Electron capture from Li²⁺ (n = 2) into Al¹²⁺ (n = 7)

An electron in ℝ³ has H = −½Δ − 13/r_A − 3/r_B in atomic units, with A and B fixed R apart. In ξ = (r_A+r_B)/R and η = (r_B−r_A)/R, the level 7iπ of AlLi¹⁵⁺ has axial angular momentum m = 1, no node in ξ and 5 nodes in η, and 8kπ has one more in η (the names are those of the united atom). How close do their energies E come for 12 ≤ R ≤ 18?

Bounds are rounded outwards (lower ones down, upper ones up). Percentages and the tables' bounds on the gap come from the printed numbers.

A's n = 7 parabolic state with n₁ = 0, n₂ = 5 has E ≈ −169/98 − 3/R − 315/(26R²) − 7497/(169R³), and B's n = 2 state with n₂ = 0 has E ≈ −9/8 − 13/R + 26/(3R³). To order 1/R these uncertified curves meet at 10/(235/392) = 16.7, and with all their terms at 14.9. Their combinations have 5 + 0 = 5 or 6 nodes in η.

With E = −2p²/R², 2r_Ar_B(H−E) is the sum of X = −∂(ξ²−1)∂ + 1/(ξ²−1) + p²(ξ²−1) − 16Rξ on ξ > 1 and Y = −∂(1−η²)∂ + 1/(1−η²) + p²(1−η²) − 10Rη on |η| < 1. Both levels use X's lowest eigenvalue α, with Y's sixth or seventh β. Those never coincide, so 7iπ and 8kπ can't cross. As α + β grows with p and vanishes at a level, the level is above a trial energy exactly when α + β > 0 there. On Laguerre and Legendre series, X and Y are diagonal plus a sum of squares. Dropping the squares beyond a cut gives exact floors under α and β, and zeroing the coefficients beyond it gives ceilings.
At R = 14.87 and p = 14.87, 7iπ has α ≤ −194.139 and β ≤ 194.126, so α + β ≤ −0.013, and 8kπ has α ≥ −194.14 and β ≥ 194.15, so α + β ≥ 0.01. In Y, 221.1(1−η²) − 148.7η crests at η = −0.34 with the value 246.1, 52.0 above 7iπ's β ≈ 194.1, so the electron has to tunnel from B to A.

At 14.87, cuts at N Laguerre and L Legendre terms give:
N | L | 7iπ | 8kπ | apart by at least | time
2 | 14 | [−4.54, −1.99] | [−3.68, −1.75] | overlap | 9 ms
2 | 16 | [−2.76, −1.99] | [−2.12, −1.88] | overlap | 9 ms
2 | 18 | [−2.13, −1.99] | [−2.05, −1.96] | overlap | 10 ms
3 | 20 | [−2.022, −2.000] | [−2.001, −1.995] | overlap | 10 ms
3 | 23 | [−2.00061, −2.00017] | [−2.00018, −1.99975] | overlap | 10 ms
4 | 26 | [−2.000221, −2.000218] | [−1.999799, −1.999796] | 0.000419 | 10 ms

From 12 to 18 the two trade places. The last column has each one's probability (uncertified) of being on B's side of the crest in Y's potential.
R | 7iπ | 8kπ | gap ≤ | on B
12 | [−2.22, −2.21] | [−2.11, −2.10] | 0.12 | >0.99, 0.01
14.85 | [−2.00126, −2.00125] | [−2.00046, −2.00045] | 0.00081 | 0.92, 0.08
14.86 | [−2.00071, −2.00070] | [−2.00016, −2.00015] | 0.00056 | 0.81, 0.19
14.87 | [−2.0002192, −2.0002191] | [−1.9997967, −1.9997966] | 0.000423 | 0.51, 0.49
14.88 | [−1.99986, −1.99985] | [−1.99932, −1.99931] | 0.00055 | 0.19, 0.81
14.9 | [−1.9993, −1.9992] | [−1.9982, −1.9981] | 0.0012 | 0.04, 0.96
18 | [−1.939, −1.938] | [−1.848, −1.847] | 0.092 | <0.01, >0.99

A table says nothing between its rows, but the product RE falls as R grows, by the virial theorem. So on a stretch [x, y] the gap is at least (y × 8kπ's floor at y − x × 7iπ's ceiling at x)/y. For instance,
on [17.22, 18], (17.22×1.951 − 18×1.848)/18 ≥ 0.0184;
on [16.64, 17.22], (16.64×1.961 − 17.22×1.881)/17.22 ≥ 0.0139;
on [16.2, 16.64], (16.2×1.969 − 16.64×1.907)/16.64 ≥ 0.00993;
on [14.8706, 14.872], (14.8706×2.00019 − 14.872×1.99972)/14.872 ≥ 0.000281;
on [14.8692, 14.8706], (14.8692×2.00025 − 14.8706×1.99978)/14.8706 ≥ 0.000281;
on [14.8677, 14.8692], (14.8677×2.00032 − 14.8692×1.99983)/14.8692 ≥ 0.000288;
on [12.21, 12.89], (12.21×2.192 − 12.89×2.063)/12.89 ≥ 0.0133;
on [12, 12.21], (12×2.21 − 12.21×2.1)/12.21 ≥ 0.0719.
55 stretches prove a gap of at least 0.000250, 89 stretches (1.6 s) prove 0.000390, and 152 stretches (2.7 s) prove 0.000415. So the least gap is in [0.000415, 0.000423], which fixes it to 1.9%; its top end is 0.038% of Li²⁺'s n = 2 binding energy.

The slopes of the two series differ by 10/R² − 24.2/R³ − 159/R⁴ = 0.0345 at R = 14.9. With that, Landau–Zener theory (no bound) gives even odds of capture in one passage at the radial speed π(0.000423)²/(2 ln 2 × 0.0345) = 1.2×10⁻⁵.